Necessary and sufficient conditions for the well r e^(−r²) to bind in two dimensions

In the continuum in two dimensions, H = −∇² − g v(r) (ħ = 1, mass ½), with v(r) = r e^(−r²). For angular momenta m = 1, 2, 4, 5, 6, 7 and 15, bound the coupling at which the first bound state appears.

Bounds and their coefficients are rounded outwards (lower bounds down, sufficient couplings up). The table of lower bounds and the errors come from the printed numbers.

With t = ln r and λ = m, a sector binds exactly when some w(t), which stands for the radial function, has ∫(w′² + λ²w²) dt < g∫q w² dt, where q = r²v. Hölder's inequality and the sharp Sobolev inequality on the line then require g^p I(p) ≥ C(2λ)^(2p−1), with I(p) = ∫q^p dt and C = p^p Γ(p)²/((p − 1)^(p−1) Γ(2p)) (Glaser–Martin–Grosse–Thirring). p = 1 is Bargmann's condition.

I(1) = ∫ r²e^(−r²) dr = √π/4 ≈ 0.443113, so g ≥ 4.5135λ
I(5/4) = ∫ r^(11/4) e^(−5r²/4) dr ≈ 0.313733, so g ≥ 6.5180λ^(6/5)
I(3/2) = ∫ r^(7/2) e^(−3r²/2) dr ≈ 0.227508, so g ≥ 6.8525λ^(4/3)
I(2) = ∫ r⁵e^(−2r²) dr = 1/8 = 0.125, so g ≥ 6.5319λ^(3/2)
I(3) = ∫ r⁸e^(−3r²) dr = 35√3 √π/2592 ≈ 0.0414542, so g ≥ 5.5794λ^(5/3)
I(4) = ∫ r¹¹e^(−4r²) dr = 15/1024 ≈ 0.0146484, so g ≥ 4.9322λ^(7/4)
I(6) = ∫ r¹⁷e^(−6r²) dr = 35/17496 ≈ 0.00200046, so g ≥ 4.2031λ^(11/6)
p → ∞ is Hardy's bound. q peaks at r ≈ 1.22, where dq/dr = (3r² − 2r⁴)e^(−r²) vanishes, and q ≤ 0.40992 gives g ≥ 2.4395λ².

The resulting lower bounds on g are:
m | p = 1 | 5/4 | 3/2 | 2 | 3 | 4 | 6 | ∞
1 | 4.51 | 6.51 | 6.852 | 6.53 | 5.57 | 4.93 | 4.20 | 2.43
2 | 9.02 | 14.9 | 17.2 | 18.47 | 17.71 | 16.5 | 14.9 | 9.75
4 | 18.0 | 34.4 | 43.5 | 52.2 | 56.23 | 55.80 | 53.3 | 39.0
5 | 22.5 | 44.9 | 58.5 | 73.0 | 81.5 | 82.45 | 80.3 | 60.9
6 | 27.0 | 55.9 | 74.7 | 95.9 | 110.5 | 113.45 | 112.2 | 87.8
7 | 31.5 | 67.3 | 91.7 | 120 | 142.9 | 148.5 | 148.90 | 119
15 | 67.7 | 168 | 253 | 379 | 509 | 563 | 602 | 548

Any trial w gives a sufficient coupling, the left side's integral over the right's. Calogero's has a kink at r = R, and the Sobolev optimizers are smooth.
m = 1: min(r/R, R/r) with R = 1.1 gives 2/0.24464, or 8.18. √sech(2 ln(r/1.1)) gives (3π/4)/0.340896, or 6.912.
m = 2: min(r/R, R/r)² with R = 1.2 gives 4/0.16322, or 24.6. sech(2 ln(r/1.1)) gives (16/3)/0.2858929, or 18.656.
m = 4: min(r/R, R/r)⁴ with R = 1.2 gives 8/0.094755, or 84.5. sech²(2 ln(r/1.2)) gives (64/5)/0.225911, or 56.66.
m = 5: min(r/R, R/r)⁵ with R = 1.2 gives 10/0.077733, or 128.7. sech³(5 ln(r/1.2)/3) gives (128/7)/0.220485, or 82.94.
m = 6: min(r/R, R/r)⁶ with R = 1.2 gives 12/0.065742, or 183. sech³(2 ln(r/1.2)) gives (768/35)/0.192468, or 114.01.
m = 7: min(r/R, R/r)⁷ with R = 1.2 gives 14/0.056881, or 247. sech³(7 ln(r/1.2)/3) gives (128/5)/0.170076, or 150.53.
m = 15: min(r/R, R/r)¹⁵ with R = 1.2 gives 30/0.027122, or 1107. sech⁸(15 ln(r/1.2)/8) gives (196608/2431)/0.131891, or 613.20.

A validated node count gives the true thresholds, and relative errors are measured from the middle of its interval. The table has them for the better upper bound and for the best finite p above. Its last columns share out the latter's loss, unless that is negligible, between the two inequalities, in the true state (uncertified).
m | between | upper bound's error | p | its error | Hölder's share | Sobolev's
1 | 6.9005 and 6.9006 | 0.17% | 3/2 | 0.70% | 83% | 17%
2 | 18.5922 and 18.5923 | 0.34% | 2 | 0.66% | 78% | 22%
4 | 56.471 and 56.472 | 0.33% | 3 | 0.43% | 72% | 28%
5 | 82.695 and 82.696 | 0.30% | 4 | 0.30% | 69% | 31%
6 | 113.785 and 113.786 | 0.20% | 4 | 0.29% | 68% | 32%
7 | 149.747 and 149.748 | 0.52% | 6 | 0.57% | 57% | 43%
15 | 612.983 and 612.984 | 0.035% | 6 | 1.8% | 54% | 46%